An expectation value from energy bounds for a hindered plane rotor

(a) A plane rotor has H = −d²/dθ² + V with V = −(1/2) cos θ, on 2π-periodic functions and in units of its rotational constant. E₀ is its lowest energy among states odd in θ. Enclose ⟨cos θ⟩₀, the average in the eigenstate of energy E₀.
(b) As in (a), with V = −cos θ.
(c) As in (a), with V = −9 cos θ.

Bounds are rounded outwards (lower ones down, upper ones up). Gaps and percentages come from the rounded numbers as printed.

(a) Writing ψ = f(θ) sin θ turns H into −∇² + V on f, where ∇²f = f″ + 2f′ cot θ, with weight sin²θ, and V gains the constant 1. With c = cos θ ∈ [−1, 1] and the constant 1 included, V = 1 − c/2.

If H + λO ≥ e, then E₀ + λ⟨O⟩₀ ≥ e. With an upper bound on E₀, each sign of λ bounds ⟨O⟩₀ from one side. Here O = c. Take f = 1 + c/6 + c²/60, so that f′ = (−c/30 − 1/6) sin θ. Averaging over the normalized measure, ⟨cⁿ⁺²⟩/⟨cⁿ⟩ = (n + 1)/(n + 4) and odd moments vanish, so ⟨c²⟩ = 1/4 and ⟨c⁴⟩ = 1/8. Then
  norm = ⟨c⁴/3600 + c³/180 + 11c²/180 + c/3 + 1⟩ = 1/28800 + 11/720 + 1 = 3249/3200
  kinetic = ⟨−c⁴/900 − c³/90 − 2c²/75 + c/90 + 1/36⟩ = −1/7200 − 1/150 + 1/36 = 151/7200
  potential = ⟨−c⁵/7200 − c⁴/400 − c³/40 − 19c²/180 − c/6 + 1⟩ = −1/3200 − 19/720 + 1 = 28031/28800
and E₀ ≤ (151/7200 + 28031/28800)/(3249/3200) = 9545/9747 < 0.9793. That decimal is used below.

For real W(θ), integrating ‖f′ + Wf‖² by parts gives H = A†A + U, with A = d/dθ + W and U = V + div W − W², where div W = W′ + 2W cot θ. As A†A ≥ 0, H ≥ inf U, and a number lies under U if the difference can be written with no negative term.

With λ = 1/5, V becomes 1 − 3c/10. For W = (1/10) sin θ,
  div W = 3c/10 and W² = 1/100 − c²/100
  U = c²/100 + 99/100
  U − 99/100 = c²/100 ≥ 0
so H + (1/5)O ≥ 99/100 = 0.99. Hence ⟨O⟩₀ ≥ (99/100 − 0.9793)/(1/5) = 107/2000 > 0.053.

With λ = −1/5, V becomes 1 − 7c/10. For W = (7/30) sin θ,
  div W = 7c/10 and W² = 49/900 − 49c²/900
  U = 49c²/900 + 851/900
  U − 851/900 = 49c²/900 ≥ 0
so H − (1/5)O ≥ 851/900 > 0.945. Hence ⟨O⟩₀ ≤ (851/900 − 0.9793)/(−1/5) = 3037/18000 < 0.169.

So 0.053 ≤ ⟨cos θ⟩₀ ≤ 0.169, a gap of 23% of the observable's standard deviation (0.496). Numerically (uncertified) ⟨cos θ⟩₀ ≈ 0.0826. On the same scale the lower bound misses it by 6.0%, and the upper by 17%.

(b) With c = cos θ ∈ [−1, 1] and the constant 1 included, V = 1 − c.

Take f = 1 + c/3 + c²/15, so that f′ = (−2c/15 − 1/3) sin θ. Averaging over the normalized measure, ⟨cⁿ⁺²⟩/⟨cⁿ⟩ = (n + 1)/(n + 4) and odd moments vanish, so ⟨c²⟩ = 1/4 and ⟨c⁴⟩ = 1/8. Then
  norm = ⟨c⁴/225 + 2c³/45 + 11c²/45 + 2c/3 + 1⟩ = 1/1800 + 11/180 + 1 = 637/600
  kinetic = ⟨−4c⁴/225 − 4c³/45 − 7c²/75 + 4c/45 + 1/9⟩ = −1/450 − 7/300 + 1/9 = 77/900
  potential = ⟨−c⁵/225 − c⁴/25 − c³/5 − 19c²/45 − c/3 + 1⟩ = −1/200 − 19/180 + 1 = 1601/1800
and E₀ ≤ (77/900 + 1601/1800)/(637/600) = 45/49 < 0.919.

With λ = 1/4, V becomes 1 − 3c/4. For W = (1/4) sin θ,
  div W = 3c/4 and W² = 1/16 − c²/16
  U = c²/16 + 15/16
  U − 15/16 = c²/16 ≥ 0
so H + (1/4)O ≥ 15/16 > 0.937. Hence ⟨O⟩₀ ≥ (15/16 − 45/49)/(1/4) = 15/196 > 0.076.

With λ = −1/4, V becomes 1 − 5c/4. For W = (2/5) sin θ,
  div W = 6c/5 and W² = 4/25 − 4c²/25
  U = 4c²/25 − c/20 + 21/25
  U − 5/6 = 4c²/25 − c/20 + 1/150 = (4/25)(c − 5/32)² + 53/19200 ≥ 0
so H − (1/4)O ≥ 5/6 > 0.833. Hence ⟨O⟩₀ ≤ (5/6 − 45/49)/(−1/4) = 50/147 < 0.341.

So 0.076 ≤ ⟨cos θ⟩₀ ≤ 0.341, a gap of 55% of the observable's standard deviation (0.485). Numerically (uncertified) ⟨cos θ⟩₀ ≈ 0.1612. On the same scale the lower bound misses it by 18%, and the upper by 37%.

(c) With c = cos θ ∈ [−1, 1] and the constant 1 included, V = 1 − 9c.

Take f = 1 + 5c/2 + 2c², so that f′ = (−4c − 5/2) sin θ. Averaging over the normalized measure, ⟨cⁿ⁺²⟩/⟨cⁿ⟩ = (n + 1)/(n + 4) and odd moments vanish, so ⟨c²⟩ = 1/4 and ⟨c⁴⟩ = 1/8. Then
  norm = ⟨4c⁴ + 10c³ + 41c²/4 + 5c + 1⟩ = 1/2 + 41/16 + 1 = 65/16
  kinetic = ⟨−16c⁴ − 20c³ + 39c²/4 + 20c + 25/4⟩ = −2 + 39/16 + 25/4 = 107/16
  potential = ⟨−36c⁵ − 86c⁴ − 329c³/4 − 139c²/4 − 4c + 1⟩ = −43/4 − 139/16 + 1 = −295/16
and E₀ ≤ (107/16 − 295/16)/(65/16) = −188/65 < −2.892.

With λ = 3, V becomes 1 − 6c. For W = (61/40 − c/4) sin θ,
  div W = −c² + 183c/40 + 1/4 and W² = −c⁴/16 + 61c³/80 − 3621c²/1600 − 61c/80 + 3721/1600
  U = c⁴/16 − 61c³/80 + 2021c²/1600 − 53c/80 − 1721/1600
  U + 19/16 = (c − 2/5)²[(1 − c)(13/20 − c/16) + 53/1600] + (103/40000 − c/500) ≥ 0
so H + 3O ≥ −19/16 > −1.188. Hence ⟨O⟩₀ ≥ (−19/16 + 188/65)/3 = 591/1040 > 0.568.

With λ = −3, V becomes 1 − 12c. For W = (49/20 − 23c/50) sin θ,
  div W = −46c²/25 + 147c/20 + 23/50 and W² = −529c⁴/2500 + 1127c³/500 − 57909c²/10000 − 1127c/500 + 2401/400
  U = 529c⁴/2500 − 1127c³/500 + 39509c²/10000 − 599c/250 − 1817/400
  U + 503/100 = (1 − c)[(c − 1/2)²(4577/2500 − 529c/2500) + (149/5000 − 31c/1250)] ≥ 0
so H − 3O ≥ −503/100 = −5.03. Hence ⟨O⟩₀ ≤ (−503/100 + 188/65)/(−3) = 2779/3900 < 0.713.

So 0.568 ≤ ⟨cos θ⟩₀ ≤ 0.713, a gap of 55% of the observable's standard deviation (0.266). Numerically (uncertified) ⟨cos θ⟩₀ ≈ 0.6452. On the same scale the lower bound misses it by 29%, and the upper by 25%.